A one-dimensional mixture of four Bose gases with contact repulsion

Spinless particles fill an infinite line, with ħ = 1, total density 1 and pair potentials λc δ(x − x′). We bound the ground-state energy per particle, E, at λ = 0.02, 0.2, 0.5 and 5.

Species | Density | Mass | c with A | c with B | c with C | c with D
A (boson) | 0.3 | 1 | 3 | 2 | 1 | 3
B (boson) | 0.5 | 2 | 2 | 8 | 3 | 2
C (boson) | 0.1 | 5 | 1 | 3 | 4 | 1
D (boson) | 0.1 | 1.25 | 3 | 2 | 1 | 4

Bounds on E and e(γ) are rounded outwards (lower ones down, upper ones up). Gaps come from the printed numbers.

A Lieb–Liniger gas of density n, inverse mass μ and coupling g has the energy density μn³e(γ)/2, with γ = g/(μn). Here e rises from γ at weak coupling to π²/3, and is enclosed from its integral equation, at the unrounded γ. The lowest state of any symmetry is bosonic, so this is a lower bound for any set of species that share μ and g. Split H into such pieces, where the μ's of those that hold a species add to at most its 1/mass, and the g's of those that hold a pair to at most its λc. The pieces' energies add to a lower bound.

λ | Piece | n | μ | g | γ | e(γ) ≥ | Energy
0.02 | ABCD | 1 | 0.094 | 0.02 | 0.213 | 0.1740 | 0.008178
0.02 | ABD | 0.9 | 0.098 | 0.02 | 0.227 | 0.1842 | 0.006580
0.02 | AD | 0.4 | 0.51 | 0.02 | 0.0980 | 0.08563 | 0.001397
0.02 | BC | 0.6 | 0.106 | 0.04 | 0.629 | 0.4425 | 0.005066
0.02 | B | 0.5 | 0.202 | 0.08 | 0.792 | 0.5329 | 0.006728
0.02 | D | 0.1 | 0.098 | 0.02 | 2.04 | 1.064 | 0.000052
So E ≥ 0.02800. Unused coupling: CC 0.02.
0.2 | ABCD | 1 | 0.11 | 0.2 | 1.82 | 0.9853 | 0.0542
0.2 | ABD | 0.9 | 0.13 | 0.2 | 1.71 | 0.9447 | 0.0448
0.2 | AD | 0.4 | 0.552 | 0.198 | 0.897 | 0.5875 | 0.0104
0.2 | BC | 0.6 | 0.087 | 0.4 | 7.66 | 2.113 | 0.0199
0.2 | A | 0.3 | 0.208 | 0.002 | 0.0321 | 0.02968 | 0.0001
0.2 | B | 0.5 | 0.173 | 0.8 | 9.25 | 2.254 | 0.0244
0.2 | C | 0.1 | 0.003 | 0.2 | 667 | 3.270 | 5×10⁻⁶
0.2 | D | 0.1 | 0.008 | 0.202 | 253 | 3.238 | 0.00001
So E ≥ 0.153. Unused coupling: AD 0.002.
0.5 | ABCD | 1 | 0.15 | 0.5 | 3.33 | 1.435 | 0.1076
0.5 | ABD | 0.9 | 0.21 | 0.5 | 2.65 | 1.254 | 0.0960
0.5 | AD | 0.4 | 0.439 | 0.45 | 2.56 | 1.230 | 0.0173
0.5 | BC | 0.6 | 0.0473 | 1 | 35.2 | 2.947 | 0.0151
0.5 | A | 0.3 | 0.201 | 0.05 | 0.829 | 0.5525 | 0.0015
0.5 | B | 0.5 | 0.0927 | 2 | 43.1 | 3.005 | 0.0174
0.5 | C | 0.1 | 0.0027 | 0.5 | 1850 | 3.282 | 4×10⁻⁶
0.5 | D | 0.1 | 0.001 | 0.55 | 5500 | 3.287 | 2×10⁻⁶
So E ≥ 0.254. Unused coupling: AD 0.05.
5 | ABCD | 1 | 0.2 | 4.5 | 22.5 | 2.7785 | 0.2779
5 | ABD | 0.9 | 0.3 | 5.5 | 20.4 | 2.7329 | 0.2988
5 | AD | 0.4 | 0.3 | 3.7 | 30.8 | 2.9029 | 0.0279
5 | A | 0.3 | 0.2 | 1.3 | 21.7 | 2.7616 | 0.0075
So E ≥ 0.612. Unused coupling: AC 0.5, AD 1.3, BB 30, BC 10.5, CC 15.5, CD 0.5, DD 6.3.

From above, a group of species shares one Lieb–Liniger wavefunction, with μ averaged over its particles and g over its pairs. Groups that overlap are independent, and add the mean field λc n n′ for each two of their species. Separate domains divide the line; n is then the density inside one, and its energy is weighted by its share.

λ | Group | Domain (share) | n | μ | g | γ | e(γ) ≤ | Energy
0.02 | AD | 1 (1) | 0.4 | 0.95 | 0.06125 | 0.161 | 0.1355 | 0.004119
0.02 | B | 1 (1) | 0.5 | 0.5 | 0.16 | 0.640 | 0.4490 | 0.014031
0.02 | C | 1 (1) | 0.1 | 0.2 | 0.08 | 4.00 | 1.585 | 0.000159
Mean field adds 0.011800, so E ≤ 0.03011.
0.2 | AD | 1 (1) | 0.4 | 0.95 | 0.6125 | 1.61 | 0.9072 | 0.0276
0.2 | BC | 1 (1) | 0.6 | 0.45 | 1.3 | 4.81 | 1.738 | 0.0845
Mean field adds 0.0880, so E ≤ 0.201.
0.5 | AD | 1 (1) | 0.4 | 0.95 | 49/32 | 4.03 | 1.591 | 0.0484
0.5 | BC | 1 (1) | 0.6 | 0.45 | 3.25 | 12.0 | 2.437 | 0.1184
Mean field adds 0.2200, so E ≤ 0.387.
5 | AD | 1 (0.44) | 10/11 | 0.95 | 245/16 | 17.7 | 2.6639 | 0.4183
5 | B | 2 (0.49) | 50/49 | 0.5 | 40 | 78.4 | 3.1284 | 0.4072
5 | C | 3 (0.07) | 10/7 | 0.2 | 20 | 70.0 | 3.1099 | 0.0635
So E ≤ 0.889.

Method | λ = 0.02 | λ = 0.2 | λ = 0.5 | λ = 5
E ≥, pieces of one species (0.03 s per λ) | 0.01666 | 0.076 | 0.106 | 0.142
E ≥, pieces of up to two species (0.1 s) | 0.02617 | 0.134 | 0.206 | 0.409
E ≥, pieces of up to three species (0.2 s) | 0.02753 | 0.147 | 0.242 | 0.557
E ≥, pieces of up to four species (0.2 s) | 0.02800 | 0.153 | 0.254 | 0.612
E ≤, all independent | 0.03027 | 0.213 | 0.447 | 3.543
E ≤, one group | 0.03206 | 0.230 | 0.427 | 0.935
E ≤, all apart | 0.04391 | 0.272 | 0.460 | 0.891
E ≤, best grouping | 0.03011 | 0.201 | 0.387 | 0.889
best gap/upper bound | 7.0% | 24% | 34% | 31%